Staging in an intercalation compound, with V₄, V₅, V₆, V₇, V₈ and μ

Each gallery of an infinite layered host is empty or full, n = 0 or 1, and full galleries must be at least 4 apart. The energy is the sum over i of w = V₄nᵢ₋₄nᵢ + V₅nᵢ₋₅nᵢ + V₆nᵢ₋₆nᵢ + V₇nᵢ₋₇nᵢ + V₈nᵢ₋₈nᵢ − μnᵢ. Bound the least energy per gallery, E₀, over all sequences, for (V₄, V₅, V₆, V₇, V₈, μ) = (3, 5, 1, 3, −1, 4), (1, −2, 3, 3, −2, 3), (1, −1, −2, 2, −1, 4) and (2, 3, 1, 1, 1, 8).

A sequence is a walk v → v′ on 19 states, the last eight symbols, and w(x) is the cost of appending x, with × if that is forbidden. For any function u, u(v′) − u(v) telescopes, so E₀ ≥ min [w + u(v′) − u(v)] over all steps. Any cycle's mean cost is an upper bound, and the best u reaches the minimum mean cycle.

For (3, 5, 1, 3, −1, 4), no step is cheaper than appending 1 to 10000000, so E₀ ≥ −1 − 4 = −5. Howard's policy iteration chooses one step p from each state, at first the cheapest. It keeps the best cycle, reroutes the states that miss it, and solves u(v) = w − (cycle mean) + u(v′) along p. The next round takes the steps of least w + u(v′). The table gives each round's p, after rerouting, and its u.

v | w(0) | w(1) | p₁ | u₁ | p₂ | u₂ | p₃ | u₃ | p₄ | u₄
00000000 | 0 | −4 | 1 | −5/2 | 1 | −5/2 | 1 | −5/2 | 1 | −27/8
00000001 | 0 | × | 0 | 1 | 0 | 1 | 0 | 1 | 0 | 0
00000010 | 0 | × | 0 | 1/2 | 0 | 1/2 | 0 | 1/2 | 0 | −5/8
00000100 | 0 | × | 0 | 0 | 0 | 0 | 0 | 0 | 0 | −5/4
00001000 | 0 | −1 | 1 | −1/2 | 1 | −1/2 | 1 | −1/2 | 0 | −15/8
00010000 | 0 | 1 | 0 | −1 | 0 | −1 | 0 | −2 | 0 | −5/2
00010001 | 0 | × | 0 | 0 | 0 | 0 | 0 | 0 | 0 | 0
00100000 | 0 | −3 | 1 | −3/2 | 1 | −3/2 | 0 | −5/2 | 0 | −25/8
00100001 | 0 | × | 0 | 1 | 0 | 1 | 0 | 1 | 0 | 0
00100010 | 0 | × | 0 | −1/2 | 0 | −1/2 | 0 | −1/2 | 0 | −5/8
01000000 | 0 | −1 | 1 | 1/2 | 0 | −3 | 0 | −3 | 0 | −15/4
01000001 | 0 | × | 0 | 1 | 0 | 1 | 0 | 1 | 0 | 0
01000010 | 0 | × | 0 | 1/2 | 0 | 1/2 | 0 | 1/2 | 0 | −5/8
01000100 | 0 | × | 0 | −1 | 0 | −1 | 0 | −1 | 0 | −5/4
10000000 | 0 | −5 | 1 | −7/2 | 1 | −7/2 | 1 | −7/2 | 1 | −35/8
10000001 | 0 | × | 0 | 1 | 0 | 1 | 0 | 1 | 0 | 0
10000010 | 0 | × | 0 | 1/2 | 0 | 1/2 | 0 | 1/2 | 0 | −5/8
10000100 | 0 | × | 0 | 0 | 0 | 0 | 0 | 0 | 0 | −5/4
10001000 | 0 | −2 | 1 | −3/2 | 1 | −3/2 | 1 | −3/2 | 0 | −15/8

Gaps are relative to the full range of the energy per gallery, from the minimum to the maximum mean cycle, 33/40.
Round 1: repeating (0001) gives E₀ ≤ −1/2. The worst step, 01000000 → 10000000, gives E₀ ≥ −7/2 − 1/2 = −4, a gap of 424%.
Round 2: repeating (0001) gives E₀ ≤ −1/2. The worst step, 00100000 → 01000000, gives E₀ ≥ −3 + 3/2 = −3/2, a gap of 121%.
Round 3: repeating (0001) gives E₀ ≤ −1/2. The worst step, 00001000 → 00010000, gives E₀ ≥ −2 + 1/2 = −3/2, a gap of 121%.
Round 4: repeating (00000001) gives E₀ ≤ −5/8. Take u = u₄. Then no excess Δ = w + u(v′) − u(v) + 5/8 is negative:

v | u | Δ(0) | Δ(1)
00000000 | −27/8 | 5/8 | 0
00000001 | 0 | 0 | ×
00000010 | −5/8 | 0 | ×
00000100 | −5/4 | 0 | ×
00001000 | −15/8 | 0 | 3/2
00010000 | −5/2 | 0 | 33/8
00010001 | 0 | 0 | ×
00100000 | −25/8 | 0 | 3/4
00100001 | 0 | 0 | ×
00100010 | −5/8 | 0 | ×
01000000 | −15/4 | 0 | 27/8
01000001 | 0 | 0 | ×
01000010 | −5/8 | 0 | ×
01000100 | −5/4 | 0 | ×
10000000 | −35/8 | 13/8 | 0
10000001 | 0 | 0 | ×
10000010 | −5/8 | 0 | ×
10000100 | −5/4 | 0 | ×
10001000 | −15/8 | 0 | 1/2

Δ vanishes along 00000001 → 00000010 → 00000100 → 00001000 → 00010000 → 00100000 → 01000000 → 10000000 → 00000001, which repeats (00000001), which is stage 8, so E₀ = (V₈ − μ)/8 = −5/8. No other cycle ties. A cheapest fault, …(00000001) 00000100000001 (00000001)…, pays 3/4 on 00100000 → 01000001. Now vary μ alone. As E₀ is concave, certificates at the crossings and limits (not shown) prove the whole table.

a ground state | E₀ | range
(0) | 0 | μ ≤ −1
(00000001) | (−1 − μ)/8 | −1 ≤ μ ≤ 5
(0001) | (2 − μ)/4 | μ ≥ 5

For (1, −2, 3, 3, −2, 3), no step is cheaper than appending 1 to 00010000, so E₀ ≥ −2 − 3 = −5.

v | w(0) | w(1) | p₁ | u₁
00000000 | 0 | −3 | 1 | 0
00000001 | 0 | × | 0 | 2
00000010 | 0 | × | 0 | 1
00000100 | 0 | × | 0 | 0
00001000 | 0 | −2 | 1 | −1
00010000 | 0 | −5 | 1 | −2
00010001 | 0 | × | 0 | 0
00100000 | 0 | 0 | 0 | 0
00100001 | 0 | × | 0 | 2
00100010 | 0 | × | 0 | −1
01000000 | 0 | 0 | 0 | −1
01000001 | 0 | × | 0 | 2
01000010 | 0 | × | 0 | 1
01000100 | 0 | × | 0 | −2
10000000 | 0 | −5 | 1 | −2
10000001 | 0 | × | 0 | 2
10000010 | 0 | × | 0 | 1
10000100 | 0 | × | 0 | 0
10001000 | 0 | −4 | 1 | −3

Round 1: repeating (0001) gives E₀ ≤ −1. Take u = u₁. Then no excess Δ = w + u(v′) − u(v) + 1 is negative:

v | u | Δ(0) | Δ(1)
00000000 | 0 | 1 | 0
00000001 | 2 | 0 | ×
00000010 | 1 | 0 | ×
00000100 | 0 | 0 | ×
00001000 | −1 | 0 | 0
00010000 | −2 | 3 | 0
00010001 | 0 | 0 | ×
00100000 | 0 | 0 | 3
00100001 | 2 | 0 | ×
00100010 | −1 | 0 | ×
01000000 | −1 | 0 | 4
01000001 | 2 | 0 | ×
01000010 | 1 | 0 | ×
01000100 | −2 | 0 | ×
10000000 | −2 | 3 | 0
10000001 | 2 | 0 | ×
10000010 | 1 | 0 | ×
10000100 | 0 | 0 | ×
10001000 | −3 | 2 | 0

Δ vanishes along 00010001 → 00100010 → 01000100 → 10001000 → 00010001, which repeats (0001), which is stage 4, so E₀ = (V₄ + V₈ − μ)/4 = −1. The only other such cycle, (00001), shares no state with it, so there is no residual entropy. Now vary μ alone.

a ground state | E₀ | range
(0) | 0 | μ ≤ −2
(00001) | (−2 − μ)/5 | −2 ≤ μ ≤ 3
(0001) | (−1 − μ)/4 | μ ≥ 3

For (1, −1, −2, 2, −1, 4), no step is cheaper than appending 1 to 00100000, so E₀ ≥ −2 − 4 = −6.

v | w(0) | w(1) | p₁ | u₁ | p₂ | u₂
00000000 | 0 | −4 | 1 | −2 | 1 | −2
00000001 | 0 | × | 0 | 1 | 0 | 1
00000010 | 0 | × | 0 | 0 | 0 | 0
00000100 | 0 | × | 0 | −1 | 0 | −1
00001000 | 0 | −3 | 1 | −2 | 1 | −2
00010000 | 0 | −5 | 1 | −3 | 1 | −3
00010001 | 0 | × | 0 | 0 | 0 | 0
00100000 | 0 | −6 | 1 | −4 | 1 | −4
00100001 | 0 | × | 0 | 1 | 0 | 1
00100010 | 0 | × | 0 | −1 | 0 | −1
01000000 | 0 | −2 | 1 | 0 | 0 | −2
01000001 | 0 | × | 0 | 1 | 0 | 1
01000010 | 0 | × | 0 | 0 | 0 | 0
01000100 | 0 | × | 0 | −2 | 0 | −2
10000000 | 0 | −5 | 1 | −3 | 1 | −3
10000001 | 0 | × | 0 | 1 | 0 | 1
10000010 | 0 | × | 0 | 0 | 0 | 0
10000100 | 0 | × | 0 | −1 | 0 | −1
10001000 | 0 | −4 | 1 | −3 | 1 | −3

Gaps are relative to the full range, 1.
Round 1: repeating (0001) gives E₀ ≤ −1. The worst step, 01000000 → 10000000, gives E₀ ≥ −3, a gap of 200%.
Round 2: repeating (0001) gives E₀ ≤ −1. Take u = u₂. Then no excess Δ = w + u(v′) − u(v) + 1 is negative:

v | u | Δ(0) | Δ(1)
00000000 | −2 | 1 | 0
00000001 | 1 | 0 | ×
00000010 | 0 | 0 | ×
00000100 | −1 | 0 | ×
00001000 | −2 | 0 | 0
00010000 | −3 | 0 | 0
00010001 | 0 | 0 | ×
00100000 | −4 | 3 | 0
00100001 | 1 | 0 | ×
00100010 | −1 | 0 | ×
01000000 | −2 | 0 | 2
01000001 | 1 | 0 | ×
01000010 | 0 | 0 | ×
01000100 | −2 | 0 | ×
10000000 | −3 | 2 | 0
10000001 | 1 | 0 | ×
10000010 | 0 | 0 | ×
10000100 | −1 | 0 | ×
10001000 | −3 | 1 | 0

Δ vanishes along 00010001 → 00100010 → 01000100 → 10001000 → 00010001, which repeats (0001), which is stage 4, so E₀ = (V₄ + V₈ − μ)/4 = −1. Other cycles, such as (00001) and (000001), have no excess either. In all, 14 steps on 13 states lie on such cycles. The largest eigenvalue of their adjacency matrix is the root 1.1347 of x⁶ − x − 1, whose logarithm, 0.126, is the residual entropy per gallery. Now vary μ alone.

a ground state | E₀ | range
(0) | 0 | μ ≤ −2
(000001) | (−2 − μ)/6 | −2 ≤ μ ≤ 4
(0001) | −μ/4 | μ ≥ 4

For (2, 3, 1, 1, 1, 8), no step is cheaper than appending 1 to 00000000, so E₀ ≥ −8.

v | w(0) | w(1) | p₁ | u₁ | p₂ | u₂ | p₃ | u₃
00000000 | 0 | −8 | 1 | −31/4 | 1 | −31/4 | 1 | −41/10
00000001 | 0 | × | 0 | −1 | 0 | −1 | 0 | 13/5
00000010 | 0 | × | 0 | −9/4 | 0 | −9/4 | 0 | 13/10
00000100 | 0 | × | 0 | −7/2 | 0 | −7/2 | 0 | 0
00001000 | 0 | −6 | 1 | −19/4 | 1 | −19/4 | 1 | −13/10
00010000 | 0 | −5 | 1 | −19/4 | 0 | −11/2 | 0 | −9/5
00010001 | 0 | × | 0 | 0 | 0 | 0 | 0 | 17/5
00100000 | 0 | −7 | 1 | −27/4 | 1 | −27/4 | 1 | −31/10
00100001 | 0 | × | 0 | −1 | 0 | −1 | 0 | 13/5
00100010 | 0 | × | 0 | −5/4 | 0 | −5/4 | 0 | 21/10
01000000 | 0 | −7 | 1 | −27/4 | 1 | −27/4 | 1 | −31/10
01000001 | 0 | × | 0 | −1 | 0 | −1 | 0 | 13/5
01000010 | 0 | × | 0 | −9/4 | 0 | −9/4 | 0 | 13/10
01000100 | 0 | × | 0 | −5/2 | 0 | −5/2 | 0 | 4/5
10000000 | 0 | −7 | 1 | −27/4 | 1 | −27/4 | 1 | −31/10
10000001 | 0 | × | 0 | −1 | 0 | −1 | 0 | 13/5
10000010 | 0 | × | 0 | −9/4 | 0 | −9/4 | 0 | 13/10
10000100 | 0 | × | 0 | −7/2 | 0 | −7/2 | 0 | 0
10001000 | 0 | −5 | 1 | −15/4 | 1 | −15/4 | 0 | −1/2

Gaps are relative to the full range, 13/10.
Round 1: repeating (0001) gives E₀ ≤ −5/4. The worst step, 00010000 → 00100000, gives E₀ ≥ −27/4 + 19/4 = −2, a gap of 58%.
Round 2: repeating (0001) gives E₀ ≤ −5/4. The worst step, 10001000 → 00010000, gives E₀ ≥ −11/2 + 15/4 = −7/4, a gap of 38%.
Round 3: repeating (0100000100) gives E₀ ≤ −13/10. Take u = u₃. Then no excess Δ = w + u(v′) − u(v) + 13/10 is negative:

v | u | Δ(0) | Δ(1)
00000000 | −41/10 | 13/10 | 0
00000001 | 13/5 | 0 | ×
00000010 | 13/10 | 0 | ×
00000100 | 0 | 0 | ×
00001000 | −13/10 | 4/5 | 0
00010000 | −9/5 | 0 | 7/10
00010001 | 17/5 | 0 | ×
00100000 | −31/10 | 13/10 | 0
00100001 | 13/5 | 0 | ×
00100010 | 21/10 | 0 | ×
01000000 | −31/10 | 13/10 | 0
01000001 | 13/5 | 0 | ×
01000010 | 13/10 | 0 | ×
01000100 | 4/5 | 0 | ×
10000000 | −31/10 | 3/10 | 0
10000001 | 13/5 | 0 | ×
10000010 | 13/10 | 0 | ×
10000100 | 0 | 0 | ×
10001000 | −1/2 | 0 | 1/5

Δ vanishes along 00010001 → 00100010 → 01000100 → 10001000 → 00010000 → 00100000 → 01000001 → 10000010 → 00000100 → 00001000 → 00010001, which repeats (0000010001), with spacings 6 and 4, so E₀ = (V₄ + V₆ − 2μ)/10 = −13/10. No other cycle ties. A cheapest fault, …(0000010001) 0001 (0000010001)…, pays 1/5 on 10001000 → 00010001. Now vary μ alone.

a ground state | E₀ | range
(0) | 0 | μ ≤ 0
(000000001) | −μ/9 | 0 ≤ μ ≤ 3
(000001) | (1 − μ)/6 | 3 ≤ μ ≤ 4
(0000010001) | (3 − 2μ)/10 | 4 ≤ μ ≤ 9
(0001) | (3 − μ)/4 | μ ≥ 9